Extinction rate of a population with splitting, drift and erosion

Each site of an infinite chain is empty (0) or holds a particle (1). Strings of adjacent sites change as follows:
1 → 0 at rate 1
010 → 101 at rate 2
01 → 10 at rate 0.5
10 → 00 and 01 → 00 at rate 2 each
Bound the gap α above the empty state: the supremum of the rates at which the mean particle number decays exponentially from every finite start.

Bounds are rounded outwards (lower ones down, upper ones up). Percentages come from the printed bounds.

Let [w] count the occurrences of a pattern w, with * for any site, and let a prime denote the expected rate of change. Empty sites can be eliminated, as in [10] = [1] − [11]. Then
[1]′ = −3[1] + 2[111]
[11]′ = −6.5[11] + 4.5[1*1] − 2[1*11] − 2[11*1] + 4[1111]
[1*1]′ = 2[1] − 3.5[11] − 15[1*1] + 10[111] + 4.5[1**1] + 1.5[1*11] + 2.5[11*1] − 4[1111] − 2[1**11] + 2[1*111] − 2[11**1] + 2[111*1]
[111]′ = −7.5[111] + 2[1*11] + 2.5[11*1] − 4[11*11] + 4[11111]

Lower bounds. These equations need not close. It is enough to find a combination F, at least a multiple of the particle number, with F′ ≤ −γF in every finite configuration; then α ≥ γ.
- F = [1] has F′ = −3[1] + 2[111]. On the configurations 1, 11, 101, 111, 1001, 1011, 1101, 1111, −F′/F is 3.00, 3.00, 3.00, 2.33, 3.00, 3.00, 3.00, 2.00. In general −F′ − F = 2[01] + 2[011] ≥ 0, so α ≥ 1.
- F = 8[1] + 3[11] has F′ = −24[1] − 19.5[11] + 13.5[1*1] + 16[111] − 6[1*11] − 6[11*1] + 12[1111]. On the configurations 1, 11, 101, 111, 1001, 1011, 1101, 1111, −F′/F is 3.00, 3.55, 2.16, 2.72, 3.00, 3.11, 3.11, 2.33. In general −F′ − 1.27F = 0.03[1] + 0.31[01] + 1.5[001] + 41.5[011] + 6[0010] + 6[0100] ≥ 0, so α ≥ 1.27.
- F = 8[1] − 2[11] + [1*1] + 8[111] = 7[1] + [010] + [101] + 8[111] has F′ = −22[1] + 9.5[11] − 24[1*1] − 34[111] + 4.5[1**1] + 21.5[1*11] + 26.5[11*1] − 12[1111] − 2[1**11] + 2[1*111] − 2[11**1] − 32[11*11] + 2[111*1] + 32[11111]. On the configurations 1, 11, 101, 111, 1001, 1011, 1101, 1111, −F′/F is 2.75, 2.46, 4.00, 3.62, 2.47, 2.37, 2.15, 3.07. In general −F′ − 1.97F = 0.22[11] + 1.47[001] + 0.23[111] + 0.5[0001] + 0.27[0010] + 40.5[0111] + 4.73[1100] + 2[00010] + 2[01000] + 28.27[01010] + 7.73[11011] ≥ 0, so α ≥ 1.97.

Upper bounds. Ending the process once its particles span more than 3 sites only speeds the decay. The shapes 1, 11, 101, 111 then have the generator G = [[−7,0,2,0], [6,−6.5,0.5,0], [10,0.5,−15,0], [0,6,1,−7.5]]. The vector f = (7, 25, 8, 56) has −Gf = (33, 116.5, 37.5, 262) ≤ 4.72f, so α ≤ 4.72. Widths 2, 4, 6, 9, 12 with f optimized give 6.50, 3.55, 3.042, 2.9514, 2.9445 (the last in 3 s).

An F with F′ ≥ −γF likewise gives α ≤ γ. Linear programs over the patterns up to each length, verified in integers, give:
length | α ≥ | α ≤ | seconds
1 | 1.00 | 3.000 | 0.2
2 | 1.27 | 3.000 | 0.2
3 | 2.01 | 3.000 | 0.2
4 | 2.56 | 2.992 | 0.2
5 | 2.864 | 2.959 | 0.4
6 | 2.928 | 2.9485 | 0.8
8 | 2.9428 | 2.9441 | 16

So 2.9428 ≤ α ≤ 2.9441, a width of 0.044% of the upper bound. Counts of single sites reach 34% of the upper bound.